7 repelling beads joined by 9 springs

Classical beads a to g move in three dimensions. Each of the springs ab, bc, bd, cd, ce, cf, de, df, fg has the energy r²/2, and each of the 21 pairs of beads adds 1/r², r being their distance. Springs can cross. Enclose the lowest energy E₀.

Bounds are rounded outwards (lower ones down, upper ones up), the best c down, and energies in other dimensions up. Gaps come from the printed bounds.

For any w > 0, 1/r² ≥ m(w) − wr²/2 with m = √(2w), and equality at w = 2/r⁴. Giving each pair a weight w leaves Σ m(w) plus a quadratic form in the positions, with the matrix Ω = L − L(w), where L is the springs' graph Laplacian and L(w) that of the weights. So Ω ⪰ 0 proves E₀ ≥ Σ m(w).

Equal weights. The degrees are 1, 3, 4, 4, 2, 3, 1, and det(λ − L) = λ(λ − 1)(λ − 5)(λ² − 4λ + 2)(λ² − 8λ + 14). Its lowest nonzero root, 0.5858, must cover the eigenvalue 7w of L(w), so w = 0.08368 (rounded down) and E₀ ≥ 8.59.

Paths. There are 9, 7, 4, 1 pairs at graph distances D = 1, 2, 3, 4. Try w = c/D⁴. By Cauchy–Schwarz a pair's r² is at most D times the sum of r² along a shortest path, so it loads each spring there by c/D³, shared equally among such paths. The loads, divided by c, are
ab fg: 1 + 2/8 + 2/27 + 1/64 = 1.3397
bc bd cf df: 1 + 2/8 + (3/2)/27 + (1/2)/64 = 1.3134
ce de: 1 + 1/8 + 1/27 = 1.162
cd: 1
Loads up to 1 keep Ω ⪰ 0, so c ≈ 0.7464. The unrounded c gives m ≈ 1.2218, 0.3055, 0.1358, 0.0764 and E₀ ≥ 13.75. Testing Ω directly allows c = 0.7718, for 13.98.

Free weights. E is convex in the Gram matrix of the beads, so its minimum in 6 dimensions is easy to find, and its unrounded distances give the best w, here rounded down.
pairs | D | r | w | m
ab fg | 1 | 1.292 | 0.716 | 1.1967
bc bd cf df | 1 | 1.318 | 0.663 | 1.1515
cd | 1 | 1.093 | 1.4 | 1.6733
ce de | 1 | 1.268 | 0.774 | 1.2442
ac ad cg dg | 2 | 2.550 | 0.0472 | 0.3072
be ef | 2 | 1.993 | 0.126 | 0.5020
bf | 2 | 2.145 | 0.0944 | 0.4345
ae eg | 3 | 3.162 | 0.02 | 0.2000
af bg | 3 | 3.360 | 0.0156 | 0.1766
ag | 4 | 4.483 | 0.00494 | 0.0994
Ω has the diagonal 0.149, 0.722, 0.406, 0.406, 0.16, 0.722, 0.149, and exact elimination finds only the positive pivots 0.149, 0.181, 0.05, 0.01, 0.007, 0.006. So E₀ ≥ 14.681. Weights of 14 digits (<0.01 s) give 14.692647, and with the best of 150 descents in 3D,
14.692647 ≤ E₀ ≤ 14.692648.

Relative to the upper bound, the gap is 42% with equal weights, 6.4% with paths, 4.9% with the best c and under 0.0001% with free weights. The relaxed optimum spans 3 dimensions (numerically), with Σx² = 12.4, 3.61, 0.597 along its principal axes. The best energies found in 1D (19.0537) and in 2D (15.3719) obey the same bound.